A strict-correlation bound on the ground state of four electrons hopping on 8 sites of a Lieb lattice

A finite lattice model has four spin-polarized electrons, at most one per site. The sites are A (1,0), B (2,0), C (1,1), D (3,1), E (0,2), F (1,2), G (2,2), H (3,2):

    A B
    C   D
  E F G H

The Coulomb pair energy 120/r is rounded to w = 120, 85, 60, 54, 42, 40, 38 at squared distances r² = 1, 2, 4, 5, 8, 9, 10. With n_i counting the particles on site i, the Hamiltonian is Ĥ = T + W, where W is the total repulsion and T hops with amplitude −t = −50 along the bonds AB, AC, CF, DH, EF, FG, GH. E₀ is its lowest eigenvalue.

Bounds are rounded outwards (lower ones down, upper ones up). Gaps come from the printed numbers.

The pair energies are
    B   C  D  E   F   G   H
A 120 120 54 54  60  54  42
B      85 85 42  54  60  54
C         60 85 120  85  54
D            38  54  85 120
E               120  60  40
F                   120  60
G                       120

Upper bounds. Without hopping, the best configuration (list of occupied sites) is ADEG, with repulsion 54 + 54 + 54 + 38 + 85 + 60 = 345, so E₀ ≤ 345. A trial vector from diagonalizing 70 states gives E₀ ≤ 172.45, with ⟨n⟩ = A 0.55, B 0.42, C 0.23, D 0.56, E 0.89, F 0.38, G 0.46, H 0.51. Gaps are relative to the 172.55 that hopping gains.

Lower bounds. For any potential u, Ĥ = (T + Σ u_i n_i) + (W − Σ u_i n_i). The first part describes free fermions, and is at least the sum of its lowest filled levels, which are rounded down here. The second is classical, and is at least its minimum over the 70 configurations.
1. Take u = 0. The filled levels sum to −100.00 − 70.72 − 50.00 + 0.00 = −220.72. The classical minimum is 345, at ADEG. So E₀ ≥ 124.28 (gap 28%).
2. Take the mean field of the trial occupations, Σ_{j≠i} w_ij ⟨n_j⟩, rounded and shifted: u = (43, 64, 141, 52, 0, 124, 100, 57). The filled levels sum to −26.35 − 8.18 − 6.48 + 59.71 = 18.70. The classical minimum is 427 − 386 = 41, at BCFH. So E₀ ≥ 59.70 (gap 65%).
3. Maximize over u, which is Kohn–Sham theory with the strictly correlated functional, and round: u = (9, 6, 57, 17, 0, 67, 34, 12). The filled levels sum to −65.74 − 53.88 − 31.69 + 15.80 = −135.51. The classical minimum is 345 − 60 = 285, at ADEG (tied with ADFH, BCEH, BCFH and BEFH). So E₀ ≥ 149.49 (gap 13%).

Before u is rounded, mixtures of the free ground states and of the classical minima share one density, A 0.52, B 0.48, C 0.26, D 0.52, E 0.86, F 0.36, G 0.47, H 0.53 (uncertified). The determinant of the filled levels is itself a trial state, with energy at most 176.1. The gap of 22.96 has two sources: the trial vector lies 3.05 above step 3's sum of levels and 19.91 above its classical minimum. Eight of the vector's likeliest configurations are
configuration | repulsion W | Σu | W − Σu above its minimum | probability
ADEG | 54 + 54 + 54 + 38 + 85 + 60 = 345 | 60 | 0 | 0.145
AEFH | 54 + 60 + 42 + 120 + 40 + 60 = 376 | 88 | 3 | 0.074
AEGH | 54 + 54 + 42 + 60 + 40 + 120 = 370 | 55 | 30 | 0.072
BDEG | 85 + 42 + 60 + 38 + 85 + 60 = 370 | 57 | 28 | 0.070
ADEF | 54 + 54 + 60 + 38 + 54 + 120 = 380 | 93 | 2 | 0.068
BEFH | 42 + 54 + 54 + 120 + 40 + 60 = 370 | 85 | 0 | 0.066
BCEH | 85 + 42 + 54 + 85 + 54 + 40 = 360 | 75 | 0 | 0.059
BDEF | 85 + 42 + 54 + 38 + 54 + 120 = 393 | 90 | 18 | 0.046

Changing the hopping, with u optimized anew and each gap relative to that hopping's gain:
t | E₀ ≥, with u = 0 | E₀ ≥, best u | E₀ ≤ | gap
2 | 336.1 | 342.31 | 343.52 | 82%
8 | 309.6 | 322.73 | 331.76 | 68%
20 | 256.7 | 274.86 | 293.26 | 36%
50 | 124.2 | 149.49 | 172.45 | 13%
80 | −8.2 | 20.27 | 44.56 | 8.1%
200 | −537.9 | −505.07 | −479.18 | 3.1%